Choosing moments to bound the energy of an acyclic C₁₄H₁₆ non-Kekulé diradical in the Pariser–Parr–Pople model

The molecule is C₁₄H₁₆, with the SMILES [CH2]C(=C)C(=C)C=C([CH2])C(C=C)=CC=C. Its 14 carbons, numbered in that order, have one π orbital each, and the 13 bonds are 1–2–3, 4–5, 6–7–8, 9–10–11, 12–13–14, 2–4, 4–6, 7–9 and 9–12. The Hamiltonian is H = −t Σ hᵢⱼ + U Σ nᵢ↑nᵢ↓ + Σ Vᵢⱼ(nᵢ − 1)(nⱼ − 1), where hᵢⱼ = Σσ (c†ᵢσ cⱼσ + h.c.) hops along a bond. Here t = 2.4 eV and U = 11.13 eV. The geometry is idealized as flat, with bonds of 1.4 Å and 120° angles; 1–2–4–5, 2–4–6–7, 4–6–7–9, 6–7–9–10, 12–9–10–11, 7–9–12–13 and 9–12–13–14 are trans. The last sum has each pair of atoms once. At r Å apart, Vᵢⱼ is the Mataga–Nishimoto form U/(1 + Ur/14.4) rounded to 0.01 eV, which at the shortest distances gives 5.35 eV at 1.40 Å, 3.87 eV at 2.425 Å and 3.52 eV at 2.80 Å.

E₀ is the lowest energy of this finite lattice model with 14 π electrons. Which of nine families of constraints raise a lower bound on it most cheaply?

Bounds are rounded outwards (lower ones down, upper ones up). Unless stated otherwise, gaps and percentages come from the printed numbers.

The Hückel levels are ±5.325, ±4.657, ±3.394, ±2.857, ±2.063, ±0.943 and 0 (twice) eV, so 14 free electrons leave an open shell, with two in the two orbitals at 0 eV, at a total of −38.48 eV. With the interaction, the best determinant found, which breaks spin symmetry with |n↑ − n↓| up to 0.77, gives E₀ ≤ −20.630 eV, and a matrix-product state of bond dimension 200 gives E₀ ≤ −23.126 eV. Their difference, 2.496 eV, serves as the correlation energy.

A ground state makes the matrix ⟨A†B⟩ positive semidefinite for A, B in any list of operators, and has ⟨A†(Σnᵢ − 14)⟩ = 0, so the least ⟨H⟩ under these conditions is a lower bound. The first list has 1, cᵢσ, nᵢ, nᵢ↑nᵢ↓, cᵢ↑cᵢ↓, the spins Sᵢ and their adjoints. Averaging over spin rotations and particle–hole conjugation leaves 427 unknown moments, and the bound is −38.481 eV, which up to rounding is no better than dropping the interaction. No state has the optimal moments found. They make atom 2 empty, single and double with probabilities p₀ = 0.000, p₁ = 1.000 and p₂ = 0.000, for which Cauchy–Schwarz limits √(⟨h₁₂⟩² + ⟨h₂₃⟩² + ⟨h₂₄⟩²) to √(8p₁)(√p₀ + √p₂) = 0.00, yet they have √(1.327² + 1.327² + 0.685²) = 2.00.

At atom 2 the equations of motion are
  [c₂↑, H] = −2.4c₁↑ − 2.4c₃↑ − 2.4c₄↑ + 11.13n₂↓c₂↑ + φc₂↑,
  [n₂↓c₂↑, H] = 11.13n₂↓c₂↑ + φn₂↓c₂↑ − 2.4(n₂↓c₁↑ − S⁻₂c₁↓ + c†₁↓c₂↑c₂↓) − 2.4(n₂↓c₃↑ − S⁻₂c₃↓ + c†₃↓c₂↑c₂↓) − 2.4(n₂↓c₄↑ − S⁻₂c₄↓ + c†₄↓c₂↑c₂↓),
where φ = 5.35(n₁ − 1) + 5.35(n₃ − 1) + 5.35(n₄ − 1) + 3.87(n₅ − 1) + … is the potential of the other atoms.
They suggest some of these nine candidates, each taken together with adjoints, spin-rotated images and i ↔ j:
- Hubbard operators: nᵢ↓cᵢ↑ on the 14 atoms
- spin-flip hops: c†ᵢ↑cⱼ↓ on the 13 bonds
- triplet pairs: cᵢ↑cⱼ↑ on the 13 bonds
- spin-dressed electrons: Sᶻᵢcⱼ↑ + S⁻ᵢcⱼ↓ on the 13 bonds
- pair-dressed holes: c†ⱼ↓cᵢ↑cᵢ↓ on the 13 bonds
- exchange operators: Sᵢ·Sⱼ on the 13 bonds
- distant pair dressings: c†ₖ↓cᵢ↑cᵢ↓ on the 16 pairs i, k two bonds apart
- three-site density matrices: ρ ⪰ 0 on the 16 connected triples
- stationarity conditions: ⟨[H, A†B]⟩ = 0, true of any eigenstate, for A and B of the form cᵢ↑ or nᵢ↓cᵢ↑

Each round tries every candidate left. The table gives the share of the remaining gap that it closes, and in brackets the moments that it adds. Of those that close at least 2% and a third of the round's largest share, the best per added moment is kept. A row ends when its family is kept, and too large means over 3500 moments. Nothing tried in round 6 reaches 2%, so we stop there. Figures for sets whose bounds aren't printed use unrounded values.

candidate | round 1 | round 2 | round 3 | round 4 | round 5 | round 6
Hubbard operators | 74% (133)
spin-flip hops | 4% (156) | 0% (156) | 2% (156) | 0% (124) | 0% (124) | 0% (124)
triplet pairs | 0% (78) | 0% (78) | 0% (78) | 0% (62) | 0% (62) | 0% (62)
spin-dressed electrons | 0% (309) | 30% (452)
pair-dressed holes | 46% (280) | 5% (436) | 2% (716) | 8% (620)
exchange operators | 0% (234) | 0% (234) | 0% (234) | 0% (186) | 0% (186) | too large
distant pair dressings | 0% (448) | 12% (640) | 10% (990) | 2% (926) | 4% (1244)
three-site density matrices | 67% (589) | 36% (544) | 45% (464)
stationarity conditions | 0% (182) | 0% (182) | 0% (182) | 0% (182) | 0% (182) | too large

round | added | moments | largest block | seconds for the kept set | E₀ ≥ | gap/correlation energy
1 | Hubbard operators | 560 | 28 | 0.3 | −27.181 | 162%
2 | spin-dressed electrons | 1012 | 54 | 1.2 | −25.980 | 114%
3 | three-site density matrices | 1476 | 54 | 4.9 | −24.697 | 63%
4 | pair-dressed holes | 2096 | 80 | 8.7 | −24.573 | 58%
5 | distant pair dressings | 3340 | 112 | 23 | −24.519 | 56%

The spin-dressed electrons work together with the Hubbard operators: they raise the bound by under 0.001 eV in round 1, but by 1.201 eV in round 2. Once the Hubbard operators are in, the gain from three-site density matrices falls from 10.360 eV to 1.478 eV. Leaving one family out of the final set multiplies its gap by 1.40 (Hubbard operators), 1.54 (spin-dressed electrons), 1.64 (three-site density matrices), 1.10 (pair-dressed holes) and 1.04 (distant pair dressings).

Here are some uncertified moments of the optima found, beside the trial state's. Spin correlations are left out where the energy needn't fix them yet.

moment | round 1 | round 2 | round 5 | trial state
⟨n₁↑n₁↓⟩ | 0.071 | 0.085 | 0.093 | 0.086
⟨n₂↑n₂↓⟩ | 0.171 | 0.174 | 0.172 | 0.167
⟨n₃↑n₃↓⟩ | 0.072 | 0.085 | 0.091 | 0.087
⟨n₄↑n₄↓⟩ | 0.171 | 0.177 | 0.174 | 0.167
⟨n₅↑n₅↓⟩ | 0.081 | 0.102 | 0.102 | 0.098
⟨h₁₂⟩ | 1.212 | 1.169 | 1.189 | 1.161
⟨h₂₃⟩ | 1.215 | 1.171 | 1.163 | 1.163
⟨h₂₄⟩ | 0.753 | 0.786 | 0.696 | 0.666
⟨h₄₅⟩ | 1.293 | 1.270 | 1.260 | 1.276
⟨h₄₆⟩ | 1.071 | 1.062 | 1.074 | 0.993
⟨S₁·S₂⟩ | – | −0.306 | −0.292 | −0.298
⟨S₂·S₃⟩ | – | −0.307 | −0.286 | −0.298
⟨S₂·S₄⟩ | – | −0.117 | −0.092 | −0.094
⟨S₄·S₅⟩ | – | −0.315 | −0.314 | −0.342

The mean occupations per one-electron orbital, each rounded on its own, are:

level | round 1 | round 2 | round 5 | trial state
−5.325 | 1.978 | 1.959 | 1.949 | 1.937
−4.657 | 1.971 | 1.949 | 1.939 | 1.925
−3.394 | 1.939 | 1.925 | 1.909 | 1.882
−2.857 | 1.914 | 1.908 | 1.888 | 1.864
−2.063 | 1.838 | 1.861 | 1.840 | 1.795
−0.943 | 1.559 | 1.700 | 1.724 | 1.691
0.000 | 1.000 | 1.000 | 1.000 | 1.000
0.943 | 0.441 | 0.300 | 0.276 | 0.309
2.063 | 0.162 | 0.139 | 0.160 | 0.205
2.857 | 0.086 | 0.092 | 0.112 | 0.136
3.394 | 0.061 | 0.075 | 0.091 | 0.118
4.657 | 0.029 | 0.051 | 0.061 | 0.075
5.325 | 0.022 | 0.041 | 0.051 | 0.063

With the multipliers checked in interval arithmetic, the families kept give −24.519 ≤ E₀ ≤ −23.126 eV. For the plain Hubbard model on the same graph, in units of t, here is the bracket with the first list and Hubbard operators, and the share of it that one more family closes.

model | Hubbard, U = 1t | Hubbard, U = 2t | Hubbard, U = 4t
E₀ ≤ | −13.048 | −10.649 | −7.342
E₀ ≥ | −13.407 | −11.401 | −8.594
spin-flip hops | 0% | 0% | 0%
triplet pairs | 0% | 0% | 0%
spin-dressed electrons | 61% | 60% | 58%
pair-dressed holes | 12% | 10% | 8%
exchange operators | 0% | 0% | 0%
distant pair dressings | 16% | 8% | 3%
three-site density matrices | 35% | 34% | 37%
stationarity conditions | 0% | 0% | 0%